A Landau-level droplet of seven spin-polarized fermions at L = 59 with Coulomb repulsion: bounds from smaller clusters

Seven spin-polarized fermions in the plane are restricted to one Landau level, with orbitals of angular momentum 0, 1, 2, … and total angular momentum L = 59, which leaves 5,102 states. A pair of relative angular momentum m (odd) has the energy V_m = (2m − 1)!!/(2m)!!, which is 1/r in the lowest level, scaled. Bound the least interaction energy E.

Bounds are rounded outwards (lower ones down, upper ones up), the certificate's constant down, and the first term of each S(x) up. Gaps come from the printed numbers.

The energy is Σ V_m n_m, where n_m ≥ 0 is the mean number of pairs with that m, so conditions on the n_m bound it from below. The m of the 21 pairs sum to 7/2 times the part of L that isn't in the centre of mass, so Σ m n_m ≤ 7·59/2 = 206.5, a mean m ≤ 59/6. The optimum, on the convex hull of V_m, is n₉ = 12.25 and n₁₁ = 8.75, with V₉ ≈ 0.1855 and V₁₁ ≈ 0.1682, so E ≥ 12.25·0.1855 + 8.75·0.1682 → 3.74.

The guiding-centre structure factor at wave number √x is a mean square. Averaged over directions, that says S(x) = 3.5 exp(x/2) + Σ n_m L_m(x) ≥ 0, with Laguerre's L_m. With the first term rounded up, that optimum has S(0.4) ≈ 4.28 + 12.25·(−0.492) + 8.75·(−0.445) ≈ −5.6. Imposing it at 19 points up to x = 5 gives 4.27, at n₃ ≈ 0.0428, n₅ ≈ 13.08, n₁₇ ≈ 4.36 and n₁₉ ≈ 3.52 (rounded afterwards). The rounded certificate is V_m ≥ 0.345 − 0.0116 m + 0.132 L_m(0.4) + 0.0024 L_m(1) for m = 1, 3, …, 59, so E ≥ 21·0.345 − 0.0116·206.5 − 0.132·4.28 − 0.0024·5.78 ≥ 4.27.

Clusters give another bound. Let e_k(M) be the least energy of k particles with angular momentum M. Any k of the seven have the same energy per pair as the whole, and a mean internal M ≤ 59(k − 1)/6, so the lower convex hull of e_k over all M ≤ 59 bounds that energy. Only M near the mean are listed, but the hull also takes in the others, bounded by diagonalization or by the hull for k − 1.
k = 3, mean M ≤ 59/3: for M = 15 to 24, e₃ ≥ 0.6234, 0.6234, 0.6117, 0.5682, 0.5682, 0.5597, 0.5255, 0.5255, 0.5188, 0.4912. The hull rests on M = 18 and 21, so E ≥ (21/3)·[(4/9)·0.5682 + (5/9)·0.5255] ≥ 3.81.
k = 4, mean M ≤ 59/2: for M = 25 to 34, e₄ ≥ 1.2838, 1.219, 1.219, 1.2018, 1.1857, 1.1322, 1.1322, 1.1183, 1.1052, 1.0617. The hull rests on M = 26 and 30, so E ≥ (21/6)·[(1/8)·1.219 + (7/8)·1.1322] ≥ 4.00.

From above, the best single configuration, in the orbitals 0, 7, 8, 9, 10, 12, 13, has n₁, n₃, …, n₁₅ ≈ 2.03, 3.24, 3.65, 2.34, 1.40, 1.18, 1.22, 1.46 and, from all its unrounded n_m, E ≤ 4.85. Diagonalization gives 0.52, 4.26, 3.98, 2.30, 1.48, 1.31, 1.40, 1.44 and E ≤ 4.51.
bound | largest matrix | E ≥ | gap/4.51 | time
pairs | 1 | 3.74 | 17% | –
pairs and S(x) | 1 | 4.27 | 5.3% | 40 ms
k = 3 | 48 | 3.81 | 16% | 20 ms
k = 4 | 441 | 4.00 | 11% | 0.4 s

For L = 56 to 61, the best of these methods, rerun at each L, put E in [4.39, 4.60], [4.35, 4.54], [4.31, 4.54], [4.27, 4.51], [4.23, 4.48], [4.19, 4.44].